Several small T2′ blocks in place of one large one

Example 1: nitroxyl, in 6-31G

Nitroxyl (HNO, SMILES N=O). Its nuclei are fixed at these points, in Å:
N 0.157 0.557 0
O −0.044 −0.627 0
H −0.743 1.12 0
We keep 12 electrons in 18 localized RHF/6-31G orbitals, and freeze 4 core electrons. Filled in Hartree–Fock: 1 = sp(N), 2 = σ(N–O), 3 = πz(N–O), 4 = σ(N–H), 5 = sp(O), 6 = p(O). Empty: 7 = σ*(N–O), 8 = πz*(N–O), 9 = σ*(N–H). Outer (empty, and beyond the valence shells): 10–13 = s, px, py, pz on N; 14–17 = s, px, py, pz on O; 18 = s on H.

H is the Hamiltonian in these orbitals, defined by its integrals rounded to doubles, and E₀ is its lowest singlet energy, in this finite basis and not the continuum. Energies are in millihartree, measured from the Hartree–Fock energy, rounded to −129.71250 hartree. Hartree–Fock means the solution that our iterations reach, which need not be the lowest. Bounds are proved, rounding errors included, and other numbers are only computed. The bounds are rounded outwards, and the windows between them come from the printed numbers. A solve can stop short of its optimum, usually by under 0.1 millihartree, so two solves of the same program can differ slightly.

A lower bound L comes from a semidefinite program that writes H − L as a sum of squares, plus terms that vanish at this electron number and spin. The P, Q and G conditions supply the squares O†O in which O is a sum of terms a_p a_q (P), of terms a†_p a†_q (Q), or of terms a†_p a_q and a constant (G). The T2′ condition supplies (C + u)†(C + u) + (C + v)(C + v)†, whose three-body parts cancel. Here C is a sum of cubic terms a†_p a_q a_r, and u and v are sums of single annihilators. We use the doublet part of T2′, in which C has spin ½ and is a sum of terms E_pq a_r, where E_pq = a†_p↑ a_q↑ + a†_p↓ a_q↓. The dual program minimizes the energy over one- and two-electron density matrices that give the vanishing terms a zero mean and no allowed square a negative one. No real state need have these relaxed density matrices. A square's mean is a quadratic form in its coefficients, so each condition says that this form's matrix has no negative eigenvalue. To write it, we normal-order the terms with respect to Hartree–Fock, and count distinct products of spin-orbital operators as orthonormal.

An upper bound comes from a trial state, for which we try two or more choices of orbitals and starting point, suggested by a rough solve with T2′, and keep the most promising. Apart from the bound, we compute the state's second-order perturbation correction, from a random sample of its terms if there are too many to sum.

A selected-CI trial state of about 1 million determinants in localized orbitals gives E₀ ≤ −257.1, and second-order perturbation theory would lower its energy by 0.16. P, Q and G give E₀ ≥ −317.4, so the window between the bounds is 60.3 wide.

The whole T2′ matrix has rows for 18³ = 5832 index triples pqr. It gives E₀ ≥ −259.3, a window of 2.2. Diagonalizing a matrix costs the cube of its size, so it can be cheaper to impose positivity on several smaller blocks of it, which may overlap. Each C then holds the triples of one block, with u and v ranging over all orbitals. We count the cost as the sum of the cubes of the blocks' sizes, relative to 5832³. Some blocks are built from these groups of orbitals. A group's change in occupation is the sum of |occupation − Hartree–Fock occupation| over its orbitals.
group | orbitals | change in occupation in the trial state
sp(N) | 1 | 0.033
σ(N–O) | 2, 7 | 0.064
πz(N–O) | 3, 8 | 0.217
σ(N–H) | 4, 9 | 0.069
filled(O) | 5, 6 | 0.045
outer(heavy atoms) | 10–17 | 0.062
outer(H) | 18 | 0.002

We first compare some ways to form the blocks. For each block we give its number of triples, and its lowest eigenvalue at the relaxed density matrices of P, Q and G. Eigenvalues are in thousandths. A negative eigenvalue is a violation, and any above −0.05 is shown as 0. In a pattern such as o†oe, the letters say whether p, q and r are occupied (o) or empty (e) in Hartree–Fock, with q and r in either order, and ∗ is any orbital.

(a) One block for each group, holding the triples with p in that group.
sp(N): 324, −3.3; σ(N–O): 648, −6.3; πz(N–O): 648, −7.4; σ(N–H): 648, −6.6; filled(O): 648, −3.2; outer(heavy atoms): 2592, −2.9; outer(H): 324, −0.3.
The cost is 0.094, and E₀ ≥ −308.7, a window of 51.6.

(b) One block for each group, holding the triples with at least two indices in that group.
sp(N): 52, 0; σ(N–O): 200, −1.8; πz(N–O): 200, −3.9; σ(N–H): 200, −3.3; filled(O): 200, −0.6; outer(heavy atoms): 2432, −2.7; outer(H): 52, 0.
The cost is 0.073, and E₀ ≥ −315.3, a window of 58.2.

(c) One block for each group, holding the triples with p and at least one of q and r in that group.
sp(N): 35, 0; σ(N–O): 136, −1.4; πz(N–O): 136, −2.0; σ(N–H): 136, −3.0; filled(O): 136, 0; outer(heavy atoms): 1792, −1.9; outer(H): 35, 0.
The cost is 0.029, and E₀ ≥ −316.7, a window of 59.6.

(d) One block for each group, holding the triples with both q and r in that group.
sp(N): 18, 0; σ(N–O): 72, −0.6; πz(N–O): 72, −2.6; σ(N–H): 72, −1.4; filled(O): 72, 0; outer(heavy atoms): 1152, 0; outer(H): 18, 0.
The cost is 0.0077, and E₀ ≥ −317.3, a window of 60.2.

(e) One block for each group, holding the triples with one of q and r in that group and the other occupied.
sp(N): 198, −1.3; σ(N–O): 414, −7.1; πz(N–O): 414, −7.9; σ(N–H): 414, −10.3; filled(O): 360, −2.6; outer(heavy atoms): 1728, −3.0; outer(H): 216, 0.
The cost is 0.027, and E₀ ≥ −306.5, a window of 49.4.

(f) One block for each pattern of occupied and empty orbitals.
o†oo: 216, −3.9; o†oe: 864, −8.4; o†ee: 864, −13.7; e†oo: 432, −11.2; e†oe: 1728, −7.5; e†ee: 1728, −1.4.
The cost is 0.059, and E₀ ≥ −297.0, a window of 39.9.

(g) One block for each number of occupied orbitals among q and r.
∗†oo: 648, −13.0; ∗†oe: 2592, −9.8; ∗†ee: 2592, −15.3.
The cost is 0.18, and E₀ ≥ −283.1, a window of 26.0.

Of those with at least four blocks and a cost under 0.2, (f) is the best, so we start from it and merge blocks. Each round tries several pairs, and keeps the merger that gains most. The tables give the merged block's lowest and fifth-lowest eigenvalues, at the relaxed density matrices before the merger. A round's candidates are the mergers that keep the cost under 0.8. If there are more than ten, we find the five lowest eigenvalues for each, and try the seven with the lowest sum and three others at random. We stop once we have 96% of the whole matrix's gain, or when a round has fewer than two candidates.

Round 1, with the blocks B1 = o†oo, B2 = o†oe, B3 = o†ee, B4 = e†oo, B5 = e†oe and B6 = e†ee. We try 10 of the 15 candidates.
merger | triples | lowest eigenvalue | fifth
B1+B2 | 1080 | −5.8 | −2.6
B1+B3 | 1080 | −7.3 | −3.1
B1+B4 | 648 | −5.9 | −1.2
B1+B5 | 1944 | −5.3 | −2.9
B2+B3 | 1728 | −12.1 | −5.6
B2+B4 | 1296 | −4.8 | −1.7
B2+B5 | 2592 | −7.2 | −3.3
B3+B6 | 2592 | −6.1 | −2.3
B4+B5 | 2160 | −7.9 | −2.8
B5+B6 | 3456 | −3.8 | −1.6
Gains (here and below, from the unrounded bounds), largest first: B4+B5 11.1, B2+B3 8.8, B2+B5 7.7, B2+B4 6.2, B3+B6 5.1, B1+B3 4.7, B1+B4 4.7, B1+B5 4.5, B5+B6 3.5, B1+B2 1.8.
With B4+B5 the cost is 0.083, and E₀ ≥ −285.9, a window of 28.8.

Round 2, with the blocks B1 = o†oo, B2 = o†oe, B3 = o†ee, B4 = e†oo + e†oe and B5 = e†ee.
merger | triples | lowest eigenvalue | fifth
B1+B2 | 1080 | −5.4 | −2.8
B1+B3 | 1080 | −6.7 | −2.6
B1+B4 | 2376 | −6.0 | −3.7
B1+B5 | 1944 | −0.8 | −0.1
B2+B3 | 1728 | −9.8 | −4.9
B2+B4 | 3024 | −8.2 | −4.0
B2+B5 | 2592 | −3.5 | −1.7
B3+B4 | 3024 | −5.2 | −2.5
B3+B5 | 2592 | −2.2 | −0.1
B4+B5 | 3888 | −6.6 | −1.7
Gains, largest first: B1+B4 10.5, B2+B4 10.3, B2+B3 7.8, B3+B4 7.8, B4+B5 5.4, B1+B3 3.9, B2+B5 2.0, B3+B5 1.6, B1+B2 1.5, B1+B5 0.10.
With B1+B4 the cost is 0.10, and E₀ ≥ −275.4, a window of 18.3.

Round 3, with the blocks B1 = o†oo + e†oo + e†oe, B2 = o†oe, B3 = o†ee and B4 = e†ee.
merger | triples | lowest eigenvalue | fifth
B1+B2 | 3240 | −7.4 | −3.6
B1+B3 | 3240 | −7.0 | −2.3
B1+B4 | 4104 | −5.2 | −1.5
B2+B3 | 1728 | −6.5 | −1.0
B2+B4 | 2592 | −1.9 | −0.9
B3+B4 | 2592 | −1.7 | 0
Gains, largest first: B1+B2 7.8, B1+B3 6.5, B1+B4 4.4, B2+B3 2.9, B3+B4 1.1, B2+B4 0.61.
With B1+B2 the cost is 0.20, and E₀ ≥ −267.6, a window of 10.5.

Round 4, with the blocks B1 = o†oo + o†oe + e†oo + e†oe, B2 = o†ee and B3 = e†ee.
merger | triples | lowest eigenvalue | fifth
B1+B2 | 4104 | −3.9 | −1.0
B1+B3 | 4968 | −2.9 | −1.6
B2+B3 | 2592 | −1.4 | 0
Gains, largest first: B1+B2 5.2, B1+B3 3.0, B2+B3 0.97.
With B1+B2 the cost is 0.37, and E₀ ≥ −262.5, a window of 5.4.

Leaving aside the mergers that we didn't keep, the choices that nothing as cheap beats are, in order of cost, (d), (e), (f), round 1, round 2, round 3, round 4 and the whole matrix, whose cost is 1.

Example 2: hydroxylamine with the three bonds at N in one plane, in 6-31G

The definitions and methods carry over from above, with every symbol now referring to this example.

Hydroxylamine (H₃NO, SMILES NO), with the three bonds at N in one plane. Its nuclei are fixed at these points, in Å:
N −0.676 0.007 0
O 0.75 −0.117 0
H3 −1.173 0.05 0.89
H4 −1.173 0.05 −0.89
H5 1.081 0.791 0
We keep 14 electrons in 22 localized RHF/6-31G orbitals, and freeze 4 core electrons. Filled in Hartree–Fock: 1 = p(N), 2 = σ(N–O), 3 = σ(N–H3), 4 = σ(N–H4), 5 = sp(O), 6 = pz(O), 7 = σ(O–H5). Empty: 8 = σ*(N–O), 9 = σ*(N–H3), 10 = σ*(N–H4), 11 = σ*(O–H5). Outer (empty, and beyond the valence shells): 12–15 = s, px, py, pz on N; 16–19 = s, px, py, pz on O; 20 = s on H3; 21 = s on H4; 22 = s on H5.

Energies are in millihartree, measured from the Hartree–Fock energy, rounded to −130.90730 hartree.

A selected-CI trial state of about 1 million determinants in localized orbitals gives E₀ ≤ −254.5, and second-order perturbation theory would lower its energy by 0.58. P, Q and G give E₀ ≥ −311.2, so the window between the bounds is 56.7 wide.

The whole T2′ matrix has rows for 22³ = 10648 index triples pqr. It gives E₀ ≥ −256.7, a window of 2.2. We count the cost as the sum of the cubes of the blocks' sizes, relative to 10648³. Some blocks are built from these groups of orbitals.
group | orbitals | change in occupation in the trial state
p(N) | 1 | 0.026
σ(N–O) | 2, 8 | 0.098
N–H bonds | 3, 4, 9, 10 | 0.100
filled(O) | 5, 6 | 0.041
σ(O–H5) | 7, 11 | 0.054
outer(heavy atoms) | 12–19 | 0.067
outer(H) | 20–22 | 0.006

(a) One block for each group, holding the triples with any index in that group.
p(N): 1387, −7.7; σ(N–O): 2648, −16.0; N–H bonds: 4816, −18.4; filled(O): 2648, −8.6; σ(O–H5): 2648, −9.2; outer(heavy atoms): 7904, −6.9; outer(H): 3789, −2.0.
The cost is 0.59, and E₀ ≥ −269.4, a window of 14.9.

(b) One block for each group, holding the triples with p and at least one of q and r in that group.
p(N): 43, 0; σ(N–O): 168, −0.6; N–H bonds: 640, −8.5; filled(O): 168, 0; σ(O–H5): 168, −1.5; outer(heavy atoms): 2304, −1.2; outer(H): 369, 0.
The cost is 0.010, and E₀ ≥ −308.0, a window of 53.5.

(c) One block for each group, holding the triples with both q and r in that group.
p(N): 22, 0; σ(N–O): 88, −0.1; N–H bonds: 352, −5.7; filled(O): 88, 0; σ(O–H5): 88, −0.7; outer(heavy atoms): 1408, −0.1; outer(H): 198, 0.
The cost is 0.0024, and E₀ ≥ −309.0, a window of 54.5.

(d) One block for each group, holding the triples with one of q and r in that group and the other occupied.
p(N): 286, −1.9; σ(N–O): 594, −9.5; N–H bonds: 1144, −10.1; filled(O): 528, −2.0; σ(O–H5): 594, −4.6; outer(heavy atoms): 2464, −2.1; outer(H): 924, 0.
The cost is 0.015, and E₀ ≥ −298.9, a window of 44.4.

(e) One block for each pattern of occupied and empty orbitals.
o†oo: 343, −2.2; o†oe: 1470, −6.9; o†ee: 1575, −14.4; e†oo: 735, −13.7; e†oe: 3150, −7.8; e†ee: 3375, −2.3.
The cost is 0.064, and E₀ ≥ −284.0, a window of 29.5.

(f) One block for occupied p and one for empty p.
o†∗∗: 3388, −20.2; e†∗∗: 7260, −20.8.
The cost is 0.35, and E₀ ≥ −266.5, a window of 12.0.

Of those with at least four blocks and a cost under 0.2, (e) is the best, so we start from it and merge blocks.

Round 1, with the blocks B1 = o†oo, B2 = o†oe, B3 = o†ee, B4 = e†oo, B5 = e†oe and B6 = e†ee. We try 10 of the 15 candidates.
merger | triples | lowest eigenvalue | fifth
B1+B2 | 1813 | −2.7 | −1.2
B1+B3 | 1918 | −5.1 | −3.0
B1+B5 | 3493 | −3.6 | −2.4
B2+B3 | 3045 | −6.2 | −4.1
B2+B4 | 2205 | −4.6 | −1.9
B2+B5 | 4620 | −4.2 | −2.7
B3+B5 | 4725 | −3.2 | −2.2
B3+B6 | 4950 | −4.0 | −2.2
B4+B5 | 3885 | −5.6 | −2.8
B4+B6 | 4110 | −5.5 | −1.2
Gains (here and below, from the unrounded bounds), largest first: B3+B5 8.4, B4+B5 8.3, B2+B4 5.5, B3+B6 4.8, B2+B3 4.7, B2+B5 4.5, B4+B6 4.0, B1+B5 3.0, B1+B3 2.9, B1+B2 0.41.
With B3+B5 the cost is 0.12, and E₀ ≥ −275.5, a window of 21.0.

Round 2, with the blocks B1 = o†oo, B2 = o†oe, B3 = o†ee + e†oe, B4 = e†oo and B5 = e†ee.
merger | triples | lowest eigenvalue | fifth
B1+B2 | 1813 | −1.2 | −0.3
B1+B3 | 5068 | −5.1 | −2.8
B1+B4 | 1078 | −1.8 | −0.6
B1+B5 | 3718 | −0.3 | 0
B2+B3 | 6195 | −4.1 | −2.3
B2+B4 | 2205 | −1.5 | −0.4
B2+B5 | 4845 | −1.7 | −0.8
B3+B4 | 5460 | −4.0 | −2.0
B3+B5 | 8100 | −2.5 | −1.5
B4+B5 | 4110 | −2.3 | −0.6
Gains, largest first: B3+B4 7.5, B2+B3 5.4, B3+B5 4.9, B1+B3 2.4, B4+B5 2.4, B2+B4 2.0, B1+B4 1.6, B2+B5 0.87, B1+B2 0.04, B1+B5 0.04.
With B3+B4 the cost is 0.17, and E₀ ≥ −268.0, a window of 13.5.

Round 3, with the blocks B1 = o†oo, B2 = o†oe, B3 = o†ee + e†oo + e†oe and B4 = e†ee.
merger | triples | lowest eigenvalue | fifth
B1+B2 | 1813 | −0.8 | 0
B1+B3 | 5803 | −4.0 | −2.7
B1+B4 | 3718 | −0.3 | 0
B2+B3 | 6930 | −3.5 | −2.0
B2+B4 | 4845 | −1.5 | −0.6
B3+B4 | 8835 | −2.7 | −0.9
Gains, largest first: B1+B3 6.6, B2+B3 5.3, B3+B4 3.2, B2+B4 0.36, B1+B4 0.01, B1+B2 0.00.
With B1+B3 the cost is 0.20, and E₀ ≥ −261.5, a window of 7.0.

Round 4, with the blocks B1 = o†oo + o†ee + e†oo + e†oe, B2 = o†oe and B3 = e†ee.
merger | triples | lowest eigenvalue | fifth
B1+B2 | 7273 | −2.0 | −0.9
B1+B3 | 9178 | −1.7 | −0.6
B2+B3 | 4845 | −0.6 | −0.2
Gains, largest first: B1+B2 2.8, B1+B3 2.2, B2+B3 0.00.
With B1+B2 the cost is 0.35, and E₀ ≥ −258.7, a window of 4.2.

Leaving aside the mergers that we didn't keep, the choices that nothing as cheap beats are, in order of cost, (c), (b), (d), (e), round 1, round 2, round 3, round 4 and the whole matrix, whose cost is 1.

Example 3: cis-diazene with its N3–H4 bond stretched to 1.70 Å, in 6-31G

The definitions and methods carry over from above, with every symbol now referring to this example.

cis-diazene (H₂N₂, SMILES [H]/N=N\[H], with its heavy atoms numbered from the left), with its N3–H4 bond stretched from 1.04 to 1.70 Å. Its nuclei are fixed at these points, in Å:
H1 −0.804 −1.1 0
N2 0.127 −0.627 0
N3 0.171 0.577 0
H4 −1.284 1.455 0
We keep 12 electrons in 20 localized RHF/6-31G orbitals, and freeze 4 core electrons. Filled in Hartree–Fock: 1 = σ(H1–N2), 2 = sp(N2), 3 = σ(N2–N3), 4 = πz(N2–N3), 5 = sp(N3), 6 = σ(N3–H4). Empty: 7 = σ*(H1–N2), 8 = σ*(N2–N3), 9 = πz*(N2–N3), 10 = σ*(N3–H4). Outer (empty, and beyond the valence shells): 11 = s on H1; 12–15 = s, px, py, pz on N2; 16–19 = s, px, py, pz on N3; 20 = s on H4.

Energies are in millihartree, measured from the Hartree–Fock energy, rounded to −109.81681 hartree.

A selected-CI trial state of about 1.8 million determinants in localized orbitals gives E₀ ≤ −294.5, and second-order perturbation theory would lower its energy by 0.33. P, Q and G give E₀ ≥ −367.7, so the window between the bounds is 73.2 wide.

The whole T2′ matrix has rows for 20³ = 8000 index triples pqr. It gives E₀ ≥ −298.0, a window of 3.5. We count the cost as the sum of the cubes of the blocks' sizes, relative to 8000³. Some blocks are built from these groups of orbitals.
group | orbitals | change in occupation in the trial state
N–H bonds | 1, 6, 7, 10 | 0.487
sp(N2) | 2 | 0.060
σ(N2–N3) | 3, 8 | 0.055
πz(N2–N3) | 4, 9 | 0.193
sp(N3) | 5 | 0.040
outer(H) | 11, 20 | 0.004
outer(heavy atoms) | 12–19 | 0.053

(a) One block for each group, holding the triples with p in that group.
N–H bonds: 1600, −13.4; sp(N2): 400, −3.5; σ(N2–N3): 800, −7.6; πz(N2–N3): 800, −13.9; sp(N3): 400, −2.8; outer(H): 800, −0.4; outer(heavy atoms): 3200, −2.6.
The cost is 0.075, and E₀ ≥ −353.9, a window of 59.4.

(b) One block for each group, holding the triples with q or r in that group.
N–H bonds: 2880, −26.6; sp(N2): 780, −5.4; σ(N2–N3): 1520, −12.4; πz(N2–N3): 1520, −23.7; sp(N3): 780, −5.9; outer(H): 1520, −0.6; outer(heavy atoms): 5120, −4.9.
The cost is 0.33, and E₀ ≥ −327.8, a window of 33.3.

(c) One block for each group, holding the triples with both q and r in that group.
N–H bonds: 320, −5.3; sp(N2): 20, 0; σ(N2–N3): 80, −1.1; πz(N2–N3): 80, −2.7; sp(N3): 20, 0; outer(H): 80, 0; outer(heavy atoms): 1280, 0.
The cost is 0.0042, and E₀ ≥ −366.5, a window of 72.0.

(d) One block for each pattern of occupied and empty orbitals.
o†oo: 216, −3.9; o†oe: 1008, −8.7; o†ee: 1176, −19.7; e†oo: 504, −17.5; e†oe: 2352, −9.2; e†ee: 2744, −2.3.
The cost is 0.071, and E₀ ≥ −343.9, a window of 49.4.

(e) One block for occupied p and one for empty p.
o†∗∗: 2400, −31.2; e†∗∗: 5600, −28.1.
The cost is 0.37, and E₀ ≥ −314.7, a window of 20.2.

Of those with at least four blocks and a cost under 0.2, (d) is the best, so we start from it and merge blocks.

Round 1, with the blocks B1 = o†oo, B2 = o†oe, B3 = o†ee, B4 = e†oo, B5 = e†oe and B6 = e†ee. We try 10 of the 15 candidates.
merger | triples | lowest eigenvalue | fifth
B1+B2 | 1224 | −9.4 | −4.3
B1+B3 | 1392 | −9.6 | −3.7
B1+B4 | 720 | −10.4 | −1.3
B1+B5 | 2568 | −7.0 | −3.4
B2+B3 | 2184 | −14.9 | −7.4
B2+B5 | 3360 | −9.9 | −6.1
B3+B5 | 3528 | −6.9 | −3.0
B3+B6 | 3920 | −7.9 | −4.0
B4+B5 | 2856 | −12.4 | −3.5
B5+B6 | 5096 | −6.0 | −3.1
Gains (here and below, from the unrounded bounds), largest first: B4+B5 12.4, B2+B3 10.2, B3+B5 9.8, B2+B5 9.4, B3+B6 6.7, B1+B3 4.9, B5+B6 4.4, B1+B4 4.2, B1+B5 3.8, B1+B2 2.2.
With B4+B5 the cost is 0.091, and E₀ ≥ −331.5, a window of 37.0.

Round 2, with the blocks B1 = o†oo, B2 = o†oe, B3 = o†ee, B4 = e†oo + e†oe and B5 = e†ee.
merger | triples | lowest eigenvalue | fifth
B1+B2 | 1224 | −8.7 | −4.7
B1+B3 | 1392 | −8.7 | −3.1
B1+B4 | 3072 | −11.2 | −5.6
B1+B5 | 2960 | −2.0 | −0.4
B2+B3 | 2184 | −13.3 | −6.8
B2+B4 | 3864 | −10.6 | −6.4
B2+B5 | 3752 | −3.3 | −2.2
B3+B4 | 4032 | −7.6 | −2.9
B3+B5 | 3920 | −3.1 | −0.6
B4+B5 | 5600 | −11.0 | −3.0
Gains, largest first: B2+B4 11.7, B1+B4 11.3, B2+B3 9.9, B3+B4 9.7, B4+B5 6.2, B1+B3 4.3, B2+B5 2.2, B1+B2 2.1, B3+B5 2.1, B1+B5 0.23.
With B2+B4 the cost is 0.16, and E₀ ≥ −319.8, a window of 25.3.

Round 3, with the blocks B1 = o†oo, B2 = o†oe + e†oo + e†oe, B3 = o†ee and B4 = e†ee.
merger | triples | lowest eigenvalue | fifth
B1+B2 | 4080 | −6.0 | −4.1
B1+B3 | 1392 | −4.4 | −1.5
B1+B4 | 2960 | −0.2 | 0
B2+B3 | 5040 | −6.8 | −2.5
B2+B4 | 6608 | −8.7 | −3.1
B3+B4 | 3920 | −2.4 | −0.1
Gains, largest first: B2+B3 10.6, B1+B2 9.6, B2+B4 6.4, B1+B3 1.8, B3+B4 1.8, B1+B4 0.02.
With B2+B3 the cost is 0.29, and E₀ ≥ −309.2, a window of 14.7.

Round 4, with the blocks B1 = o†oo, B2 = o†oe + o†ee + e†oo + e†oe and B3 = e†ee.
merger | triples | lowest eigenvalue | fifth
B1+B2 | 5256 | −5.3 | −3.1
B1+B3 | 2960 | −0.1 | 0
Gains, largest first: B1+B2 6.7, B1+B3 0.00.
With B1+B2 the cost is 0.32, and E₀ ≥ −302.6, a window of 8.1.

Leaving aside the mergers that we didn't keep, the choices that nothing as cheap beats are, in order of cost, (c), (d), round 1, round 2, round 3, round 4 and the whole matrix, whose cost is 1.

Example 4: trans-diazene with its H1–N2–N3–H4 dihedral at 150°, in 6-31G

The definitions and methods carry over from above, with every symbol now referring to this example.

trans-diazene (H₂N₂, SMILES [H]/N=N/[H], with its heavy atoms numbered from the left), turned about its N2–N3 bond so that the dihedral H1–N2–N3–H4 is 150° (from 180°). Its nuclei are fixed at these points, in Å:
H1 0.621 −1.196 0.221
N2 −0.18 −0.59 −0.032
N3 0.18 0.59 −0.032
H4 −0.621 1.196 0.221
We keep 12 electrons in 20 localized RHF/6-31G orbitals, and freeze 4 core electrons. Filled in Hartree–Fock: 1 = σ(H1–N2), 2 = sp(N2), 3 = σ(N2–N3), 4 = π(N2–N3), 5 = sp(N3), 6 = σ(N3–H4). Empty: 7 = σ*(H1–N2), 8 = σ*(N2–N3), 9 = π*(N2–N3), 10 = σ*(N3–H4). Outer (empty, and beyond the valence shells): 11 = s on H1; 12–15 = s, px, py, pz on N2; 16–19 = s, px, py, pz on N3; 20 = s on H4.

Energies are in millihartree, measured from the Hartree–Fock energy, rounded to −109.91193 hartree.

A selected-CI trial state of about 1 million determinants in localized orbitals gives E₀ ≤ −246.8, and second-order perturbation theory would lower its energy by 0.44. P, Q and G give E₀ ≥ −310.4, so the window between the bounds is 63.6 wide.

The whole T2′ matrix has rows for 20³ = 8000 index triples pqr. It gives E₀ ≥ −249.2, a window of 2.4. We count the cost as the sum of the cubes of the blocks' sizes, relative to 8000³. Some blocks are built from these groups of orbitals.
group | orbitals | change in occupation in the trial state
N–H bonds | 1, 6, 7, 10 | 0.120
sp(N2) | 2 | 0.027
σ(N2–N3) | 3, 8 | 0.057
π(N2–N3) | 4, 9 | 0.210
sp(N3) | 5 | 0.027
outer s | 11, 12, 16, 20 | 0.017
outer p | 13–15, 17–19 | 0.041

(a) One block for each group, holding the triples with at least two indices in that group.
N–H bonds: 832, −5.9; sp(N2): 58, 0; σ(N2–N3): 224, −2.2; π(N2–N3): 224, −2.6; sp(N3): 58, 0; outer s: 832, −0.2; outer p: 1728, −0.2.
The cost is 0.012, and E₀ ≥ −307.7, a window of 60.9.

(b) One block for each group, holding the triples with both q and r in that group.
N–H bonds: 320, −3.8; sp(N2): 20, 0; σ(N2–N3): 80, −0.7; π(N2–N3): 80, −1.2; sp(N3): 20, 0; outer s: 320, 0; outer p: 720, 0.
The cost is 8.6×10⁻⁴, and E₀ ≥ −309.8, a window of 63.0.

(c) One block for each group, holding the triples with one of q and r in that group and the other occupied.
N–H bonds: 880, −9.6; sp(N2): 220, −1.0; σ(N2–N3): 460, −7.2; π(N2–N3): 460, −9.2; sp(N3): 220, −1.0; outer s: 960, −0.1; outer p: 1440, −1.4.
The cost is 0.0093, and E₀ ≥ −298.5, a window of 51.7.

(d) One block for each pattern of occupied and empty orbitals.
o†oo: 216, −4.6; o†oe: 1008, −8.1; o†ee: 1176, −15.3; e†oo: 504, −12.5; e†oe: 2352, −8.1; e†ee: 2744, −3.1.
The cost is 0.071, and E₀ ≥ −283.3, a window of 36.5.

(e) One block for each number of occupied orbitals among q and r.
∗†oo: 720, −13.8; ∗†oe: 3360, −9.4; ∗†ee: 3920, −16.5.
The cost is 0.19, and E₀ ≥ −271.1, a window of 24.3.

(f) One block for occupied p and one for empty p.
o†∗∗: 2400, −24.9; e†∗∗: 5600, −18.4.
The cost is 0.37, and E₀ ≥ −260.8, a window of 14.0.

Of those with at least four blocks and a cost under 0.2, (d) is the best, so we start from it and merge blocks.

Round 1, with the blocks B1 = o†oo, B2 = o†oe, B3 = o†ee, B4 = e†oo, B5 = e†oe and B6 = e†ee. We try 10 of the 15 candidates.
merger | triples | lowest eigenvalue | fifth
B1+B3 | 1392 | −7.5 | −4.2
B1+B4 | 720 | −4.3 | −1.2
B1+B5 | 2568 | −5.0 | −3.4
B2+B3 | 2184 | −9.8 | −6.3
B2+B4 | 1512 | −4.8 | −1.4
B2+B5 | 3360 | −5.8 | −3.7
B3+B5 | 3528 | −5.1 | −3.0
B3+B6 | 3920 | −5.6 | −3.0
B4+B5 | 2856 | −7.3 | −2.8
B5+B6 | 5096 | −3.6 | −2.0
Gains (here and below, from the unrounded bounds), largest first: B4+B5 10.1, B3+B5 8.5, B2+B3 6.7, B2+B5 6.3, B2+B4 5.7, B3+B6 5.1, B1+B3 4.2, B1+B5 3.7, B1+B4 3.6, B5+B6 3.5.
With B4+B5 the cost is 0.091, and E₀ ≥ −273.3, a window of 26.5.

Round 2, with the blocks B1 = o†oo, B2 = o†oe, B3 = o†ee, B4 = e†oo + e†oe and B5 = e†ee.
merger | triples | lowest eigenvalue | fifth
B1+B2 | 1224 | −5.2 | −2.7
B1+B3 | 1392 | −7.3 | −3.6
B1+B4 | 3072 | −6.5 | −4.4
B1+B5 | 2960 | −1.0 | −0.3
B2+B3 | 2184 | −8.1 | −5.9
B2+B4 | 3864 | −6.1 | −4.0
B2+B5 | 3752 | −3.3 | −2.1
B3+B4 | 4032 | −5.5 | −2.9
B3+B5 | 3920 | −1.9 | −0.6
B4+B5 | 5600 | −6.0 | −2.6
Gains, largest first: B1+B4 9.5, B2+B4 9.0, B3+B4 8.1, B2+B3 6.8, B4+B5 5.3, B1+B3 3.6, B2+B5 1.8, B3+B5 1.5, B1+B2 1.2, B1+B5 0.15.
With B1+B4 the cost is 0.10, and E₀ ≥ −263.8, a window of 17.0.

Round 3, with the blocks B1 = o†oo + e†oo + e†oe, B2 = o†oe, B3 = o†ee and B4 = e†ee.
merger | triples | lowest eigenvalue | fifth
B1+B2 | 4080 | −7.0 | −3.4
B1+B3 | 4248 | −8.0 | −3.8
B1+B4 | 5816 | −4.9 | −2.7
B2+B3 | 2184 | −4.2 | −1.1
B2+B4 | 3752 | −2.1 | −0.9
B3+B4 | 3920 | −1.5 | −0.4
Gains, largest first: B1+B2 6.8, B1+B3 6.8, B1+B4 4.5, B2+B3 2.2, B3+B4 0.95, B2+B4 0.65.
With B1+B2 the cost is 0.18, and E₀ ≥ −257.0, a window of 10.2.

Round 4, with the blocks B1 = o†oo + o†oe + e†oo + e†oe, B2 = o†ee and B3 = e†ee.
merger | triples | lowest eigenvalue | fifth
B1+B2 | 5256 | −3.1 | −1.2
B1+B3 | 6824 | −2.8 | −1.5
B2+B3 | 3920 | −1.2 | 0
Gains, largest first: B1+B2 4.8, B1+B3 2.7, B2+B3 0.85.
With B1+B2 the cost is 0.32, and E₀ ≥ −252.1, a window of 5.3.

Leaving aside the mergers that we didn't keep, the choices that nothing as cheap beats are, in order of cost, (b), (c), (d), round 1, round 2, round 3, round 4 and the whole matrix, whose cost is 1.